Heat-bath dynamics of the Blume–Emery–Griffiths chain

Each site of an infinite chain has a spin +, 0 or −. A configuration's weight has a factor 1/4 for each bond +− or −+ and 4 for each spin 0. At rate 1 each site is redrawn given all the others. Bound the generator's gap Δ in equilibrium.

All bounds are rounded outwards (lower ones down, upper ones up). The percentage width comes from the printed bounds, as does the percentage after “at least”, which is rounded down.

Minus the generator is H = Σhᵢ, with projectors hᵢ = 1 − (conditional average over site i). In each context, with a dot for that site, the odds of +:0:− are
16:64:1 in +·+
4:16:1 in +·0 0·+
1:16:1 in +·− −·+
1:4:1 in 0·0
1:16:4 in 0·− −·0
1:64:16 in −·−

Path coupling gives Δ ≥ κ if a one-site difference between two copies always heals faster, by κ, than it spreads. The difference heals at rate 1, and spreads at the total variation by which it shifts a neighbour's law. When the site beyond is +, 0, −, that is:
difference | either side | worst total
+/0 | 20/567, 5/42, 17/126 | 17/63
+/− | 23/162, 1/7, 23/162 | 2/7
0/− | 17/126, 5/42, 20/567 | 17/63
So κ = 1 − 2/7 = 5/7.

H² is H plus anticommutators, and only nearby ones can be negative. They obey {hᵢ,hⱼ} ≥ −c(hᵢ + hⱼ), with c the largest canonical correlation below 1 between the two sites, given the rest. The leading cases, one for each nonzero value:
context | joint weights | c²
+··+ | [[16,64,1], [64,256,16], [1,16,1]] | 0.00585
+··0 | [[16,64,4], [64,256,64], [1,16,4]] | 500094x² − 10311x + 32 = 0, x = 0.0168
+··− | [[16,256,16], [64,1024,256], [1,64,16]] | 0.0184
0··0 | [[4,16,1], [16,64,16], [1,16,4]] | (441x − 4)(49x − 1) = 0, x = 1/49
So c ≤ 1/7: H² ≥ (1 − 2c)H gives Δ ≥ 5/7.

The transfer matrix on +, 0, − is [[4,16,1], [4,16,4], [1,16,4]]/4. From (4x − 3)(4x² − 21x − 12) = 0 its top eigenvalue is (21 + √633)/8, with left vector (1, 4.520, 1) and right (1, 1.130, 1). Unrounded, these give P(++) = 0.0244, P(+0) = 0.1102, P(+−) = 0.0061, P(0+) = 0.1102, P(00) = 0.4982, P(0−) = 0.1102, P(−+) = 0.0061, P(−0) = 0.1102, P(−−) = 0.0244.

Upper bounds. A test function Σₓe^(ikx)uₓ gives Δ ≤ f/S, its Dirichlet form over its variance, per site. Below, [w] is 1 where the string w occurs and 0 elsewhere. For u = spin at k = 0, f sums probability × rate × |change|² over one direction of each move that contributes: +(0→+)+ 0.01690 × 16/81 × 1; +(0→+)0 0.07641 × 4/21 × 1; +(0→+)− 0.01690 × 1/18 × 1; +(−→+)+ 0.0002641 × 16/81 × 4; +(−→+)0 0.004775 × 4/21 × 4; +(−→+)− 0.001057 × 1/18 × 4; +(−→0)+ 0.0002641 × 64/81 × 1; +(−→0)0 0.004775 × 16/21 × 1; +(−→0)− 0.001057 × 8/9 × 1; 0(0→+)+ 0.07641 × 4/21 × 1; 0(0→+)0 0.3454 × 1/6 × 1; 0(0→+)− 0.07641 × 1/21 × 1; 0(−→+)+ 0.004775 × 4/21 × 4; 0(−→+)0 0.08634 × 1/6 × 4; 0(−→+)− 0.01910 × 1/21 × 4; 0(−→0)+ 0.004775 × 16/21 × 1; 0(−→0)0 0.08634 × 2/3 × 1; 0(−→0)− 0.01910 × 16/21 × 1; −(0→+)+ 0.01690 × 1/18 × 1; −(0→+)0 0.07641 × 1/21 × 1; −(0→+)− 0.01690 × 1/81 × 1; −(−→+)+ 0.001057 × 1/18 × 4; −(−→+)0 0.01910 × 1/21 × 4; −(−→+)− 0.004226 × 1/81 × 4; −(−→0)+ 0.001057 × 8/9 × 1; −(−→0)0 0.01910 × 16/21 × 1; −(−→0)− 0.004226 × 64/81 × 1. S is the Fourier sum of the covariances at all distances, and both come from unrounded values. The best few distinct bounds from each length of string, with k the best multiple of π/2 or π/3 for each u:
u | mean | covariance at distance 0, 1, … | k | S | f | Δ ≤
spin | 0 | 0.281, 0.0366, 0.00475 | 0 | 0.3655 | 0.2717 | 0.744
[+] | 0.141 | 0.121, 0.00459, 0.00160 | 0 | 0.134 | 0.118 | 0.881
[0] | 0.719 | 0.202, −0.0182, 0.00164 | π | 0.2423 | 0.1987 | 0.821
[+] − [0] | −0.578 | 0.525, −0.0319, 0.00488 | π | 0.599 | 0.515 | 0.860
[+0] | 0.110 | 0.0981, −0.0121, 0.00109 | 0 | 0.0758 | 0.0865 | 1.15
[00] | 0.498 | 0.250, 0.0972, −0.00876 | π/2 | 0.267 | 0.303 | 1.14
[0+0] | 0.0863 | 0.0789, −0.00745, 0.00292 | π | 0.1002 | 0.1133 | 1.14
[000] | 0.345 | 0.226, 0.120, 0.0467 | π | 0.08845 | 0.1166 | 1.32
Optimizing u on 2, 3, 4, 5 sites (6, 18, 54, 162 parameters, 0.2 s) gives Δ ≤ 0.7436, 0.74286, 0.74286, 0.74286 at k = 0.

Lower bounds. Let εₘ be the least nonzero level of m consecutive terms with the worst fixed boundary. Terms more than 1 apart commute, so their products are ≥ 0, and ‖h‖ ≤ 1. Squaring the block and adding its translates, as Knabe did, then gives Δ ≥ (mεₘ − 1)/(m − 1). A semidefinite program also finds a γ for which H² − γH splits into positive m-term pieces and positive distant products, so Δ ≥ γ.
m | largest matrix | εₘ ≥ | that boundary | Knabe | unknowns in the program | γ | seconds
2 | 9 | 6/7 | 0…0 | 5/7 | 27 | 0.725 | 0.05
3 | 27 | 0.8089 | 0…0 | 0.713 | 324 | 0.74242 | 0.2
4 | 81 | 0.7862 | 0…0 | 0.714 | – | not run | 0.04
5 | 243 | 0.7736 | 0…0 | 0.717 | – | not run | 0.4

So 0.74242 ≤ Δ ≤ 0.74286, a width of 0.059% of the upper bound. The level ε₅ exceeds Δ by at least 4.1%.